A two-dimensional donor with Rashba coupling, in a Zeeman field

In effective atomic units, H = ½p² + 0.25(σ_xp_y − σ_yp_x) − ½σ_z − 1/r, with Pauli matrices σ. Enclose E, the lowest level with J_z = L_z + σ_z/2 = −3/2, in the 2D continuum.

Bounds, including intermediate ones, are rounded outwards (lower ones down, upper ones up). Gaps and percentages come from the printed numbers.

Without the attraction, H₀ has the lowest band ½p² − √((0.25p_y)² + (0.25p_x)² + 0.5²). At its minimum the spin lies along the field, and the energy is E₀ = −0.5.

Absorbing the coupling into a matrix gauge field costs at most (0.0625 + 0.0625)/2, so the diamagnetic inequality gives E ≥ −2 − 0.0625 − 0.5 = −2.5625. Giving 0.44p² to the attraction puts its lowest level in this sector, n = 3/2, at −(2/9)/0.88. Then the band of H₀ − 0.44p² starts at −0.25²/0.24 − 0.12·0.5²/0.125 ≥ −0.50042. Together, E ≥ −0.75295. From above, the trial function r e^(−λr) with n, m, spin = 3/2, −1, ↓ has ⟨H⟩ = 0.5λ² − (2/3)λ + 0.5, and λ = 0.67 gives E ≤ 0.27779.

To prove E ≥ ε, show that H − ε has no negative eigenvalue. For a share t of the kinetic energy, write H − ε = [t(p² + λ²)/2 − 1/r] + W. The bracket is diagonal in the Sturmians, which are Coulomb functions with the common exponent λ and ⟨1/r⟩ = 1. Its entries are tλn − 1, with n = radial nodes + |m| + ½, so only the first few are negative. If W ≥ 0, then W ≥ WP(PWP)⁻¹PW for any projector P (Aronszajn), and with P on a few Sturmians that leaves a finite matrix. For one function φ, with w = ⟨s, Wφ⟩ on each Sturmian s, the determinant changes sign, so that one negative eigenvalue is lifted, if ⟨φ, Wφ⟩ + Σw²/(tλn − 1) < 0. Sturmians left out of a table have w = 0.

Take t = 0.9, λ = 0.5 and ε = −0.626. Then the band of H₀ − 0.45p² starts at −0.25²/0.2 − 0.1·0.5²/0.125 = −0.5125. That is at least ε + tλ²/2 = −0.5135, so W ≥ 0. For the single Sturmian φ with n, m, spin = 3/2, −1, ↓,
  Wφ = [0.075/r + 0.501 + 0.25(σ_xp_y − σ_yp_x) − ½σ_z]φ.
The table has each operator's element between s and φ at λ = 1. By scaling, w is their sum with the weights 0.501/0.5 = 1.002, 0.25 and −0.5/0.5 = −1, plus 0.075 for s = φ.
s (n, m, spin) | overlap | σ_xp_y − σ_yp_x | σ_z | w | tλn − 1 | w²/(tλn − 1)
3/2, −1, ↓ | 3/2 | 0 | −3/2 | 3.078 | −0.325 | −29.15
5/2, −1, ↓ | −√3/2 | 0 | √3/2 | −1.734 | 0.125 | 24.05
5/2, −2, ↑ | 0 | −√3 | 0 | −0.4330 | 0.125 | 1.500
The last column and ⟨φ, Wφ⟩ = 3.078 add up to −0.52 < 0. That lifts the bracket's only negative entry, so E ≥ −0.626.

Now P takes all Sturmians with n ≤ N. The upper bound is Rayleigh–Ritz's in the same shells, with its own λ, and both are checked in interval arithmetic.
N | functions | λ | t | lower | upper | gap/binding | seconds, given λ
3/2 | 1 | 0.55 | 0.82 | −0.625 | 0.28 | 9.7 | 0.009
5/2 | 3 | 0.45 | 0.88 | −0.59355 | −0.59320 | 0.0037 | 0.008
7/2 | 5 | 0.5 | 0.74 | −0.593361 | −0.5933333 | 3.0e-4 | 0.009
11/2 | 9 | 0.5 | 0.74 | −0.59334220 | −0.59334131 | 9.5e-6 | 0.009
15/2 | 13 | 0.6 | 0.51 | −0.593341592 | −0.593341580 | 1.3e-7 | 0.009
The binding energy obeys 0.093341580 ≤ E₀ − E ≤ 0.093341592, and relative gaps use its lower end. The earlier lower bounds fall short of the best upper one by 2110% (diamagnetic inequality), 171% (shared kinetic energy) and 35% (one-function projection).

Perturbation theory from −2/9 adds 0.5 at first order, and −0.125 (|m| = 2) at second order. Its total, 0.153, is above the best upper bound by 800% of the binding energy.

The best Ritz function's moments (uncertified), with the first trial's in brackets, are ⟨1/r⟩ ≈ 0.191 (0.447), ⟨r⟩ ≈ 6.38 (2.99), ⟨σ_xp_y − σ_yp_x⟩ ≈ −0.122 (0) and ⟨σ_z⟩ ≈ 0.965 (−1.00). The weights of abs(m) = 1 and 2 are 0.0175 and 0.9825.

Other levels, bounded the same way:
sector | level | lower | upper | level − E ≥ | ≤
J_z = 1/2 | 1 | −2.546001 | −2.546000 | −1.952660 | −1.952658
J_z = −1/2 | 1 | −1.599658 | −1.599657 | −1.006317 | −1.006315
J_z = 3/2 | 1 | −0.744564 | −0.744562 | −0.151223 | −0.151220

Varying the Zeeman field:
Zeeman field | E₀ | binding at least | at most
0 | −0.03125 | 0.285242 | 0.285243
0.25 | −0.25 | 0.115830 | 0.115831
0.5 | −0.5 | 0.093341 | 0.093342
1 | −1 | 0.085735 | 0.085737
2 | −2 | 0.082672 | 0.082673